Closed-form bounds for a C₂₁H₁₅ radical with four hexagons in the Hubbard model

The molecule is C₂₁H₁₅, with the SMILES [CH2]C1=CC=C2C=CC=C3C(=CC4=CC=CC=C4)C=CC1=C23. Its 21 carbons, numbered in that order, have one π orbital each, and the 24 bonds are 1–2–…–17, 18–19–20–21, 2–20, 5–21, 9–21, 10–18 and 12–17. The Hamiltonian is H = −t Σ hᵢⱼ + U Σ nᵢ↑nᵢ↓, where hᵢⱼ = Σσ (c†ᵢσ cⱼσ + h.c.) hops along a bond. Here t = 1 and U = 1, so energies are in units of t.

We bracket E₀, the lowest energy of this finite lattice model with 21 π electrons, from the bond graph and its spectrum. Working figures are rounded, while bounds come from interval arithmetic.

Bounds are rounded outwards (lower ones down, upper ones up), and working figures to the nearest. Gaps and percentages come from the printed bounds, and a percentage after “at least” is rounded down.

The graph is bipartite, with the 11 atoms 1, 3, 5, 7, 9, 11, 13, 15, 17, 18 and 20 on one sublattice and 10 on the other, so by Lieb's theorem the ground state has spin 1/2. Its adjacency matrix A has one zero eigenvalue, and the others are ±x, where y = x² solves y¹⁰ − 24y⁹ + 242y⁸ − … + 147 = 0. So x = 2.509, 2.158, 1.877, 1.786, 1.338, 1.167, 1 (three times) and 0.428. Dropping the repulsion gives E₀ ≥ −2Σx ≥ −28.526.

Langer and Mattis's bound splits H − 5.25 by spin, into two copies of Tσ + 0.25Σsᵢ(nᵢσ − ½), where Tσ is one spin's hopping and sᵢ = 2nᵢ,−σ − 1 = ±1 is conserved. With s the diagonal matrix of those signs, each is at least −½tr√(A² + 0.0625 − 0.25(As + sA)). Changing sign on one sublattice reverses only the last term, so by concavity it can be dropped:
E₀ ≥ 5.25 − tr√(A² + 0.0625) ≈ 5.25 − 2(2.521 + 2.172 + 1.894 + 1.803 + 1.361 + 1.193 + 3×1.031 + 0.496) − 0.25 = −24.066, and the certified bound is E₀ ≥ −24.067.

Counting closed walks avoids the eigenvalues. From tr A² = 48, Jensen's inequality gives E₀ ≥ 5.25 − 21√(16/7 + 0.0625) ≥ −26.931. The graph has 24 bonds, 34 two-bond paths, 48 three-bond paths, seven three-armed stars and four 6-cycles, so tr A⁴ = 2×24 + 4×34 = 184 and tr A⁶ = 2×24 + 12×34 + 6×48 + 12×7 + 12×4 = 876. The Gauss rule with these moments of y = x² has nodes at the roots of 390y² − 2391y + 2048, 1.0294 and 5.1014, with weights 14.5209 and 6.4791. It can only overestimate √(y + 0.0625), whose fourth derivative is negative, so E₀ ≥ −24.647, which recovers 80% of the 2.864 that Jensen lost.

For upper bounds, let the two spins fill the negative levels of −A with opposite staggered potentials ±Δ. At Δ = 0.05, with ω = √(x² + Δ²), each eigenvalue ±x contributes −x²/ω to the hopping energy and Δ/ω to the total staggered moment.

x | eigenvalues | ω | x²/ω | Δ/ω
2.509 | 2 | 2.509 | 2.509 | 0.020
2.158 | 2 | 2.159 | 2.157 | 0.023
1.877 | 2 | 1.878 | 1.876 | 0.027
1.786 | 2 | 1.787 | 1.785 | 0.028
1.338 | 2 | 1.339 | 1.337 | 0.037
1.167 | 2 | 1.168 | 1.166 | 0.043
1.000 | 6 | 1.001 | 0.999 | 0.050
0.428 | 2 | 0.431 | 0.425 | 0.116
0.000 | 1 | 0.050 | 0.000 | 1.000

The hopping energy is −28.504, and the moment per atom is m = 0.0899. Each atom's double occupancy is (1 − mᵢ²)/4, and uneven moments only lower the total, so this spin-density wave's repulsion is at most 5.25(1 − m²) ≈ 5.208, and E₀ ≤ −23.295. A self-consistent unrestricted determinant reaches −23.330, with |n↑ − n↓| = 0.38 (1), 0.30 (11), 0.14 (18), 0.13 (20), 0.08 (13, 15, 17), 0.06 (2, 3, 19), 0.05 (4, 10), 0.04 (5, 6, 7, 8, 9), 0.03 (12) and 0.02 (14, 16, 21) on the atoms in brackets.

A product of singlets puts the six-electron ground state on the hexagons {2, 3, 4, 5, 20, 21} and {12, 13, 14, 15, 16, 17} (at most −6.6011 each) and the two-electron one on 6–7, 8–9, 10–11 and 18–19 (0.5 − √4.25 = −1.5616 each), and leaves one electron on atom 1. The other eight bonds average to zero, so E₀ ≤ −19.448.

With the unrestricted determinant, −24.067 ≤ E₀ ≤ −23.330, a gap of 3.2% of that state's binding energy from separate atoms. A matrix-product state of bond dimension 200 reaches −23.646, so at least 42% of that gap is on the upper side. Redoing the closed-form constructions at other U gives:

U | E₀ ≥ | ≤ spin-density wave | ≤ product of singlets | gap to the best of these
0.5 | −26.164 | −25.906 | −21.612 | 1.0%
2 | −20.562 | −18.156 | −15.763 | 13%
4 | −15.582 | −11.017 | −10.651 | 41%
8 | −10.101 | −5.861 | −5.984 | 69%
16 | −5.686 | −2.982 | −3.105 | 83%